Casimir bounds for a Heisenberg magnet in a field on an infinite square tube

Site i has spin sᵢ and spin vector Sᵢ (ħ = 1). H is the sum of h over all shifts of the site numbers by multiples of 4. Enclose the ground-state energy per cell, e₀, for
  h = 2S₁·S₂ + 2S₁·S₄ + S₁·S₅ + 2S₂·S₃ + 3S₂·S₆ + 2S₃·S₄ + 3S₃·S₇ + S₄·S₈ − 31(S₁ᶻ + S₂ᶻ + S₃ᶻ + S₄ᶻ), with all spins 5/2

Giving each term its own lowest eigenvalue, e₀ ≥ −450. Larger blocks can do better, and the addition of angular momenta solves some of them. Translates of a term count as the same term.

Two groups of sites whose spins add up to p and q have, at total spin S, a scalar product of at least [S(S+1) − p(p+1) − q(q+1)]/2. When a block's field μ equals one of its allowed values of S, S(S+1)/2 − μS is least there. Allowing single bonds to take shares of the field, write h as the sum of the left sides in
  (3/10)(−S₁·S₅) ≥ −15/8
  (3/10)(−S₄·S₈) ≥ −15/8
  (13/10)[S₅·S₁ − 5(S₁ + S₅)ᶻ] ≥ (13/10)[(30 − 2·(35/4))/2 − 25] = −195/8
  2[S₁·S₂ − 4(S₁ + S₂)ᶻ] ≥ 2[(20 − 2·(35/4))/2 − 16] = −59/2
  2[S₁·S₄ − 5(S₁ + S₄)ᶻ] ≥ 2[(30 − 2·(35/4))/2 − 25] = −75/2
  (1/2)[S₆·S₂ − 2(S₂ + S₆)ᶻ] ≥ (1/2)[(6 − 2·(35/4))/2 − 4] = −39/8
  (5/2)[S₆·S₂ − 3(S₂ + S₆)ᶻ] ≥ (5/2)[(12 − 2·(35/4))/2 − 9] = −235/8
  2[S₂·S₃ − 3(S₂ + S₃)ᶻ] ≥ 2[(12 − 2·(35/4))/2 − 9] = −47/2
  (1/2)[S₇·S₃ − 2(S₃ + S₇)ᶻ] ≥ −39/8
  (5/2)[S₇·S₃ − 3(S₃ + S₇)ᶻ] ≥ −235/8
  2[S₃·S₄ − 4(S₃ + S₄)ᶻ] ≥ −59/2
  (13/10)[S₈·S₄ − 5(S₄ + S₈)ᶻ] ≥ −195/8
The shared terms add up: −3/10 + 13/10 = 1 for S₁·S₅, S₄·S₈; −(13/10)·10 − 2·4 − 2·5 = −31 for S₁ᶻ; −2·4 − (1/2)·4 − (5/2)·6 − 2·3 = −31 for S₂ᶻ; −2·5 − 2·4 − (13/10)·10 = −31 for S₄ᶻ; 1/2 + 5/2 = 3 for S₂·S₆, S₃·S₇; −2·3 − (1/2)·4 − (5/2)·6 − 2·4 = −31 for S₃ᶻ. So e₀ ≥ −241. Allowing stars (a site with some of its neighbours) gains nothing.

Allowing bipartite blocks (two groups with every bond between them), write h as the sum of the left sides in
  (3/20)(−S₁·S₅) ≥ −15/16
  (3/20)(−S₄·S₈) ≥ −15/16
  2[S₁·S₂ − 4(S₁ + S₂)ᶻ] ≥ −59/2
  2[S₆·S₂ − 3(S₂ + S₆)ᶻ] ≥ −47/2
  2[S₇·S₃ − 3(S₃ + S₇)ᶻ] ≥ −47/2
  2[S₃·S₄ − 4(S₃ + S₄)ᶻ] ≥ −59/2
  (3/20)[S₅·(S₁ + S₈ + S₉) − 10(S₁ + S₅ + S₈ + S₉)ᶻ] ≥ (3/20)[(110 − 35/4 − 255/4)/2 − 100] = −195/16
  (3/20)[S₈·(S₄ + S₅ + S₁₂) − 10(S₄ + S₅ + S₈ + S₁₂)ᶻ] ≥ −195/16
  (17/20)[(S₁ + S₈)·(S₄ + S₅) − 10(S₁ + S₄ + S₅ + S₈)ᶻ] ≥ (17/20)[(110 − 2·30)/2 − 100] = −255/4
  (1/2)[(S₂ + S₇)·(S₃ + S₆) − 5(S₂ + S₃ + S₆ + S₇)ᶻ] ≥ (1/2)[(30 − 2·30)/2 − 25] = −20
  (1/2)[(S₂ + S₇)·(S₃ + S₆) − 6(S₂ + S₃ + S₆ + S₇)ᶻ] ≥ (1/2)[(42 − 2·30)/2 − 36] = −45/2
Here −3/20 + (3/20)·2 + 17/20 = 1 for S₁·S₅, S₄·S₈; −2·4 − (3/20)·30 − (3/20)·10 − (17/20)·20 = −31 for S₁ᶻ; −2·4 − 2·6 − (1/2)·10 − (1/2)·12 = −31 for S₂ᶻ; 2 + 1/2 + 1/2 = 3 for S₂·S₆, S₃·S₇; −2·6 − 2·4 − (1/2)·10 − (1/2)·12 = −31 for S₃ᶻ; −2·4 − (3/20)·10 − (3/20)·30 − (17/20)·20 = −31 for S₄ᶻ; 3/20 + 3/20 + (17/20)·2 = 2 for S₁·S₄; (1/2)·2 + (1/2)·2 = 2 for S₂·S₃. So e₀ ≥ −477/2 = −238.5.

For an upper bound, take the state, repeated every eight sites, with
  S₇ and S₃ coupled to spin 4 up, with scalar product 5/4 and ⟨S₃ᶻ⟩ = ⟨S₇ᶻ⟩ = 2
  S₂ᶻ = S₄ᶻ = S₅ᶻ = S₆ᶻ = S₈ᶻ = S₉ᶻ = 5/2
The moments follow from a rule: if spins p and q are coupled to total spin S with Sᶻ = S, the first has the mean z component [S(S+1) + p(p+1) − q(q+1)]/(2S + 2). A bond between separate factors of the state gives ⟨Sᵢᶻ⟩⟨Sⱼᶻ⟩. Two cells give e₀ ≤ [2·(5/2)·(5/2) + 2·(5/2)·(5/2) + (5/2)·(5/2) + 2·(5/2)·2 + 3·(5/2)·(5/2) + 2·2·(5/2) + 3·(5/4) + (5/2)·(5/2) + 2·(5/2)·(5/2) + 2·(5/2)·(5/2) + 25/4 + 2·(5/2)·2 + 3·(5/2)·(5/2) + 2·2·(5/2) + 3·2·2 + (5/2)·(5/2) − 31·19]/2 = −1683/8 = −210.375.

Hence −238.5 ≤ e₀ ≤ −210.375, a gap of 13% of the trial energy's depth below the spectrum's mean (at 0).